A lower bound worked in full for the vinylamine radical cation (H₂CCHNH₂⁺), (3e, 3o)

The model geometry is planar Cs, with these bond lengths in Å: C1–C2 1.41; C2–N 1.31; C1–H1 1.09; C1–H2 1.09; C2–H3 1.09; N–H4 1.02; N–H5 1.02. Angles: N–C2–C1 123°, H3–C2–C1 120°, H1–C1–C2 122°, H2–C1–C2 120°, H4–N–C2 121°, H5–N–C2 122°. Dihedrals: N–C2–C1–H1 0°, H4–N–C2–C1 180°. H is the Coulomb Hamiltonian of 3 electrons in the 3 natural orbitals of a ²A″ CASSCF/cc-pVDZ solution, with 10 inner orbitals (10 a′) kept full.

Orbitals (Cs labels; main atomic weights):
1 (a″): π(C2–N); N 2p 59%, C2 2p 35%
2 (a″): mixed π; C1 2p 71%, N 2p 21%
3 (a″): π*(C1–C2, C2–N); C2 2p 53%, C1 2p 20%

With E_pq = Σ_σ a†_pσ a_qσ, and leaving out the constant energy of the nuclei and inner orbitals, H = Σ h_pq E_pq + ½ Σ (pq|rs)(E_pq E_rs − δ_qr E_ps). The integrals below, rounded to whole millihartrees (mEh), define this finite model, whose lower bounds say nothing about the continuum. Those not related to them by permutation symmetry are zero.
h₁₁ = −1547, h₂₂ = −1193, h₃₃ = −1040, h₁₂ = 64, h₁₃ = 28, h₂₃ = −133
(11|11) = 493, (22|22) = 437, (33|33) = 472, (11|22) = 333, (11|33) = 458, (22|33) = 367
(12|12) = 80, (13|13) = 112, (23|23) = 92
(11|12) = −75, (11|13) = −35, (11|23) = 96, (12|13) = 63, (12|22) = 39, (12|23) = −66, (12|33) = −28, (13|22) = −18, (13|23) = −21, (13|33) = 1, (22|23) = −51, (23|33) = 62

Enclose its lowest doublet energy E by a trial state and a certificate short enough to check.

Energy bounds are rounded outwards (lower ones down, upper ones up), and floors on eigenvalues and the certificate's constant are rounded down. Gaps come from the printed energies.

The determinant Φ with occupations |210⟩ has E₀ = 2h₁₁ + h₂₂ + (11|11) + 2(11|22) − (12|12) = −3208. These orthogonal functions have its spin:
E₃₁²Φ/2, with coupling to Φ (13|13) = 112, lies −2h₁₁ + 2h₃₃ − (11|11) + (33|33) − 2(11|22) + 2(22|33) + (12|12) − (23|23) = 1049 above it
E₂₁E₃₂Φ, with squared norm 2 and coupling to Φ −h₁₃ − (11|13) + 2(12|23) − (13|22) = −107
E₂₁E₃₁Φ, with coupling to Φ (12|13) = 63
On Φ and these, H − E₀ has the lower triangle [0; 112, 1049; −107, 55, 1128; 63, −122, −171, 861]. The coefficients 1, −0.12, 0.09, −0.07 give E ≤ −3208 − 27.5817/1.0355 ≤ −3234.63. Full CI, which is numerically exact, gives E ≤ −3237.761, so the correlation energy E₀ − E is 29.761 mEh.

On 3 electrons, H is a sum over pairs of K = (h + h′)/2 + v, where h and h′ act on the pair's two electrons and v is their repulsion. A doublet has on average 1.5 singlet and 1.5 triplet pairs. Each costs at least K's lowest eigenvalue for its spin (the D condition). The normalized pair 11 has 2×(−1547)/2 + 493 = −1054.0, and 12 has (−1547 − 1193)/2 + 333 ± 80. Here are K's blocks, as rounded lower triangles, each with a floor on its eigenvalues that was proved by exact elimination.
Singlet 11, 12, 13, 22, 23, 33: [−1054.0; −60.8, −957.0; −29.7, 92.5, −723.5; 80.0, 100.4, −93.3, −756.0; 89.1, −70.0, −17.0, −166.2, −657.5; 112.0, −29.7, 21.2, 92.0, −6.4, −568.0] ≥ −1151.4
Triplet 12, 13, 23: [−1117.0; −33.5, −947.5; −62.0, 25.0, −841.5] ≥ −1134.5
So E ≥ −1.5×1151.4 − 1.5×1134.5 ≥ −3428.9, a gap of 642% of the correlation energy.

Holes give the Q condition. The full shell has the Fock elements F₁₁ = −1547 + 493 + 2×333 − 80 + 2×458 − 112 = 336, F₂₂ = −1193 + 437 + 2×333 − 80 + 2×367 − 92 = 472, F₃₃ = −1040 + 472 + 2×458 − 112 + 2×367 − 92 = 878, F₁₂ = −7, F₁₃ = 24 and F₂₃ = 7, and the energy tr(h + F) = −2094. Its 3 holes have −F for h and the same repulsion, and form 1.5 singlet and 1.5 triplet pairs.
Singlet 11, 12, 13, 22, 23, 33: [157.0; −101.1, 9.0; −66.5, 155.5, −37.0; 80.0, 60.1, −93.3, −35.0; 89.1, −96.0, −45.5, −77.1, −216.0; 112.0, −29.7, −15.6, 92.0, 82.7, −406.0] ≥ −473.3
Triplet 12, 13, 23: [−151.0; 29.5, −261.0; −36.0, −3.5, −400.0] ≥ −405.2
So E ≥ −2094 − 1.5×473.3 − 1.5×405.2 ≥ −3411.8, a gap of 585%.

Subtracting squares first does better. Let γ_pq = ⟨E_pq⟩ and Γ_pq,rs = Σ_στ ⟨a†_pσ a†_qτ a_sτ a_rσ⟩ = Γ_qp,sr = Γ_rs,pq in a real state, so that ⟨H⟩ = Σ h_pq γ_pq + ½ Σ (pr|qs) Γ_pq,rs. ‖B‖² is ⟨B†B⟩ summed over any spin components, P†_pq = a†_p↑a†_q↓ + a†_q↑a†_p↓ (one term if p = q), and σ_pq = a†_p σ a_q with Pauli's matrices.
s₁ = ‖P†₁₁ − 0.77P†₁₂ + 0.22P†₂₃ + 0.15P†₃₃‖² = 2.3051 − 1.5929γ₁₁ − 0.6413γ₂₂ − 0.0709γ₃₃ + 1.54γ₁₂ + 0.3388γ₁₃ − 0.066γ₂₃ + 0.5Γ₁₁,₁₁ + 0.5929Γ₁₂,₁₂ + 0.5929Γ₁₂,₂₁ + 0.0484Γ₂₃,₂₃ + 0.0484Γ₂₃,₃₂ + 0.01125Γ₃₃,₃₃ − 1.54Γ₁₁,₁₂ + 0.44Γ₁₁,₂₃ + 0.15Γ₁₁,₃₃ − 0.3388Γ₁₂,₂₃ − 0.3388Γ₁₂,₃₂ − 0.231Γ₁₂,₃₃ + 0.066Γ₂₃,₃₃
s₂ = ‖P†₁₃ + 0.73P†₁₂ − 0.13P†₂₃‖² = 3.0996 − 1.5329γ₁₁ − 0.5498γ₂₂ − 1.0169γ₃₃ + 0.26γ₁₂ + 0.1898γ₁₃ − 1.46γ₂₃ + 0.5329Γ₁₂,₁₂ + 0.5329Γ₁₂,₂₁ + Γ₁₃,₁₃ + Γ₁₃,₃₁ + 0.0169Γ₂₃,₂₃ + 0.0169Γ₂₃,₃₂ + 1.46Γ₁₂,₁₃ − 0.1898Γ₁₂,₂₃ + 1.46Γ₁₂,₃₁ − 0.1898Γ₁₂,₃₂ − 0.26Γ₁₃,₂₃ − 0.26Γ₁₃,₃₂
s₃ = ‖P†₂₂ + 0.36P†₁₁ + 0.05P†₃₃ + 0.02P†₂₃‖² = 1.1329 − 0.1296γ₁₁ − 1.0004γ₂₂ − 0.0029γ₃₃ − 0.042γ₂₃ + 0.0648Γ₁₁,₁₁ + 0.5Γ₂₂,₂₂ + 0.0004Γ₂₃,₂₃ + 0.0004Γ₂₃,₃₂ + 0.00125Γ₃₃,₃₃ + 0.36Γ₁₁,₂₂ + 0.0144Γ₁₁,₂₃ + 0.018Γ₁₁,₃₃ + 0.04Γ₂₂,₂₃ + 0.05Γ₂₂,₃₃ + 0.002Γ₂₃,₃₃
s₄ = ‖P†₁₃ − 0.96P†₁₁ − 0.14P†₃₃ − 0.07P†₂₃‖² = 2.951 − 1.9216γ₁₁ − 0.0049γ₂₂ − 1.0245γ₃₃ + 0.14γ₁₂ + 2.2γ₁₃ − 0.0196γ₂₃ + 0.4608Γ₁₁,₁₁ + Γ₁₃,₁₃ + Γ₁₃,₃₁ + 0.0049Γ₂₃,₂₃ + 0.0049Γ₂₃,₃₂ + 0.0098Γ₃₃,₃₃ − 1.92Γ₁₁,₁₃ + 0.1344Γ₁₁,₂₃ + 0.1344Γ₁₁,₃₃ − 0.14Γ₁₃,₂₃ − 0.14Γ₁₃,₃₂ − 0.28Γ₁₃,₃₃ + 0.0196Γ₂₃,₃₃
s₅ = ‖σ₁₃ − 0.13σ₃₁ + 0.1σ₂₂ − 0.08σ₂₁‖² = 0.0699γ₁₁ + 0.03γ₂₂ + 3γ₃₃ − 0.048γ₁₂ − 0.0128Γ₁₂,₁₂ − 0.0064Γ₁₂,₂₁ − 2.0338Γ₁₃,₁₃ − 1.0169Γ₁₃,₃₁ − 0.03Γ₂₂,₂₂ + 0.48Γ₁₁,₂₃ + 0.78Γ₁₁,₃₃ − 0.0416Γ₁₂,₁₃ + 0.048Γ₁₂,₂₂ − 0.348Γ₁₂,₂₃ − 0.0208Γ₁₂,₃₁ − 0.174Γ₁₂,₃₂

In ⟨H⟩ − 123s₁ − 83s₂ − 209.5s₃ − 74s₄ − 66.6s₅, these coefficients change:
constant: −2.3051×123 − 3.0996×83 − 1.1329×209.5 − 2.951×74 ≥ −996.52
γ₁₁: −1547 + 1.5929×123 + 1.5329×83 + 0.1296×209.5 + 1.9216×74 − 0.0699×66.6 ≈ −1059.15
γ₂₂: −1193 + 0.6413×123 + 0.5498×83 + 1.0004×209.5 + 0.0049×74 − 0.03×66.6 ≈ −860.54
γ₃₃: −1040 + 0.0709×123 + 1.0169×83 + 0.0029×209.5 + 1.0245×74 − 3×66.6 ≈ −1070.26
γ₁₂: 128 − 1.54×123 − 0.26×83 − 0.14×74 + 0.048×66.6 ≈ −90.16
γ₁₃: 56 − 0.3388×123 − 0.1898×83 − 2.2×74 ≈ −164.23
γ₂₃: −266 + 0.066×123 + 1.46×83 + 0.042×209.5 + 0.0196×74 ≈ −126.45
Γ₁₁,₁₁: 246.5 − 0.5×123 − 0.0648×209.5 − 0.4608×74 ≈ 137.33
Γ₁₂,₁₂: 333 − 0.5929×123 − 0.5329×83 + 0.0128×66.6 ≈ 216.7
Γ₁₂,₂₁: 80 − 0.5929×123 − 0.5329×83 + 0.0064×66.6 ≈ −36.73
Γ₁₃,₁₃: 458 − 83 − 74 + 2.0338×66.6 ≈ 436.45
Γ₁₃,₃₁: 112 − 83 − 74 + 1.0169×66.6 ≈ 22.73
Γ₂₂,₂₂: 218.5 − 0.5×209.5 + 0.03×66.6 ≈ 115.75
Γ₂₃,₂₃: 367 − 0.0484×123 − 0.0169×83 − 0.0004×209.5 − 0.0049×74 ≈ 359.2
Γ₂₃,₃₂: 92 − 0.0484×123 − 0.0169×83 − 0.0004×209.5 − 0.0049×74 ≈ 84.2
Γ₃₃,₃₃: 236 − 0.01125×123 − 0.00125×209.5 − 0.0098×74 ≈ 233.63
Γ₁₁,₁₂: −150 + 1.54×123 = 39.42
Γ₁₁,₁₃: −70 + 1.92×74 = 72.08
Γ₁₁,₂₂: 80 − 0.36×209.5 = 4.58
Γ₁₁,₂₃: 126 − 0.44×123 − 0.0144×209.5 − 0.1344×74 − 0.48×66.6 ≈ 26.95
Γ₁₁,₃₃: 112 − 0.15×123 − 0.018×209.5 − 0.1344×74 − 0.78×66.6 ≈ 27.89
Γ₁₂,₁₃: 192 − 1.46×83 + 0.0416×66.6 ≈ 73.59
Γ₁₂,₂₂: 78 − 0.048×66.6 ≈ 74.8
Γ₁₂,₂₃: −132 + 0.3388×123 + 0.1898×83 + 0.348×66.6 ≈ −51.4
Γ₁₂,₃₁: 126 − 1.46×83 + 0.0208×66.6 ≈ 6.21
Γ₁₂,₃₂: −36 + 0.3388×123 + 0.1898×83 + 0.174×66.6 ≈ 33.01
Γ₁₂,₃₃: −42 + 0.231×123 ≈ −13.59
Γ₁₃,₂₃: −56 + 0.26×83 + 0.14×74 = −24.06
Γ₁₃,₃₂: −42 + 0.26×83 + 0.14×74 = −10.06
Γ₁₃,₃₃: 2 + 0.28×74 = 22.72
Γ₂₂,₂₃: −102 − 0.04×209.5 = −110.38
Γ₂₂,₃₃: 92 − 0.05×209.5 ≈ 81.53
Γ₂₃,₃₃: 124 − 0.066×123 − 0.002×209.5 − 0.0196×74 ≈ 114.01
Sharing each, unrounded, among its equal moments gives new integrals, and a new K.
Singlet 11, 12, 13, 22, 23, 33: [−784.50; −4.00, −779.88; −7.09, 8.28, −605.53; 4.58, 21.02, −93.34, −629.04; 19.06, −50.25, −39.60, −122.76, −522.00; 27.89, −9.61, −42.00, 81.53, 35.91, −603.00] ≥ −789.44
Triplet 12, 13, 23: [−706.42; 2.08, −650.98; −1.15, −29.54, −690.40] ≥ −706.51
So E ≥ −996.52 − 1.5×789.44 − 1.5×706.51 ≥ −3240.45, a gap of 9.0%, and with the short trial state −3240.45 ≤ E ≤ −3234.63.

What each square buys, with the weights optimized afresh each time:
square | E ≥ with those up to it | E ≥ with all but it
s₁ | −3335.4 | −3341.3
s₂ | −3305.1 | −3312.9
s₃ | −3277.0 | −3299.7
s₄ | −3248.5 | −3276.8
s₅ | −3240.4 | −3248.5

A semidefinite program over all squares of aa, a†a† and a†a (DQG) certifies −3238.841 (a gap of 3.6%, in 0.04 s). Adding T1 and T2′, the sums of two squares of cubic operators whose three-electron terms cancel, gives −3237.762 (exact but for rounding).